Vibrational levels v = 0 to 4 of ¹³⁸Ba⁸⁰Se

The ¹Σ⁺ state of ¹³⁸Ba⁸⁰Se, not rotating, is modelled in cm⁻¹ on the whole line by

H = −0.4798 d²/dx² + V, V = 31750y² + 1600y³ + 100y⁴ − 800y⁵ + 600y⁶, y = 1 − e⁻ˣ < 1.

Here x = 1.2(r − 2.691) for a bond length r in Å, and the reduced mass 50.596 u gives the kinetic coefficient K = 0.4798. V was fitted to CCSD(T)/def2-TZVPP energies from 2.42 to 3.06 Å (rms error 0.3 cm⁻¹ about its unrounded minimum) and made to keep a single well outside that range; the rounded numbers define H.

Enclose the eigenvalues E₀ < … < E₄. Could a single Morse curve have these 5 levels? All claims are about this model, not about experiment.

Bounds, including derived ones and any figure marked "at least", are rounded outwards (lower ones down, upper ones up). Unless stated otherwise, widths and differences come from the printed numbers.

A lower bound on E₄ from a trial function needs one on E₅ first. The Morse curve M = 31190(y + 0.0012)² − 3 lies under V, since V − M ≈ 2.955 − 74.86y + 560y² + 1600y³ + 100y⁴ − 800y⁵ + 600y⁶ is never negative for y ≤ 1 (Sturm's theorem). Its levels, 244.9563(v + ½) − 0.4798(v + ½)² − 3, are lower bounds by the min–max principle: E₀ ≥ 119.3, E₁ ≥ 363.3, E₂ ≥ 606.3, E₃ ≥ 848.4, E₄ ≥ 1089.5 and E₅ ≥ 1329.7.

As trial functions take φ_v = exp(−(256.94 − v)x − 257.3e⁻ˣ) L_v^(513.88 − 2v)(514.6e⁻ˣ), with L a Laguerre polynomial. They are the eigenfunctions of a Morse curve close to 31764(y + 0.000544)², and their mean energies ε and variances σ² are rational. Kato's inequalities, ε − σ²/(β − ε) ≤ E_v ≤ ε + σ²/(ε − α) for E_(v−1) ≤ α < ε < β ≤ E_(v+1), pass each level's best bound so far to its neighbour. Going down, the first step is 1101.84259 − 5.2144/(1329.7 − 1101.84259) for E₄. Going up from E₀ ≤ 123.3164, the first step is 369.27311 + 2.6850/245.95671 for E₁.

v | ε | σ² | lower | upper
0 | 123.31636 | 1.354 | 123.3108 | 123.3164
1 | 369.27311 | 2.6850 | 369.2621 | 369.2841
2 | 614.34672 | 2.366 | 614.3370 | 614.3564
3 | 858.53670 | 2.5326 | 858.5262 | 858.5471
4 | 1101.84259 | 5.2144 | 1101.8197 | 1101.8641

Lehmann's method uses all functions at once: if (H − λ)(H − 1329.7) is negative on a j-dimensional space, at least j levels lie between λ and 1329.7, and as at most 5 lie below that, E_(5−j) > λ. Take exp(−(252.94 + k)x − 257.3e⁻ˣ) for k = 0, …, N − 1, which span φ₀ to φ₄ at N = 5. With Ritz values from above, the widths, in parts per million of the fundamental (246.0 cm⁻¹), are as follows. The first row is the table above, and the others are taken before rounding. Only the first row's time includes optimizing the exponents.

functions | E₀ | E₁ | E₂ | E₃ | E₄ | time
one each | 23 | 89 | 79 | 85 | 180 | 700 ms
N = 5 | <0.001 | 0.14 | 6.0 | 18 | 85 | 9 ms
N = 9 | <0.001 | <0.001 | <0.001 | <0.001 | 0.0051 | 10 ms
N = 13 | <0.001 | <0.001 | <0.001 | <0.001 | <0.001 | 20 ms

For v = 1 and 2, ε is provably below E_v (by up to 0.0015), so the mean alone would have been a false upper bound. The best of these enclosures for ¹³⁸Ba⁸⁰Se, rounded outwards, are:

v | E_v | E_v − 2E_(v−1) + E_(v−2)
0 | [123.31116, 123.31117] | –
1 | [369.27346, 369.27347] | –
2 | [614.34819, 614.34820] | [−0.88759, −0.88755]
3 | [858.53503, 858.53504] | [−0.88791, −0.88787]
4 | [1101.83366, 1101.83367] | [−0.88823, −0.88819]

A Morse spectrum has equal second differences, so these levels are not one. Extrapolating it from the lowest three gives 6E₂ − 8E₁ + 3E₀ for v = 4. That lies in [1101.83486, 1101.83503], and is too high by at least 0.0011 cm⁻¹.

Gaps and ratios use the printed bounds unless stated. Intermediate decimals and uncertified values are each rounded from full precision.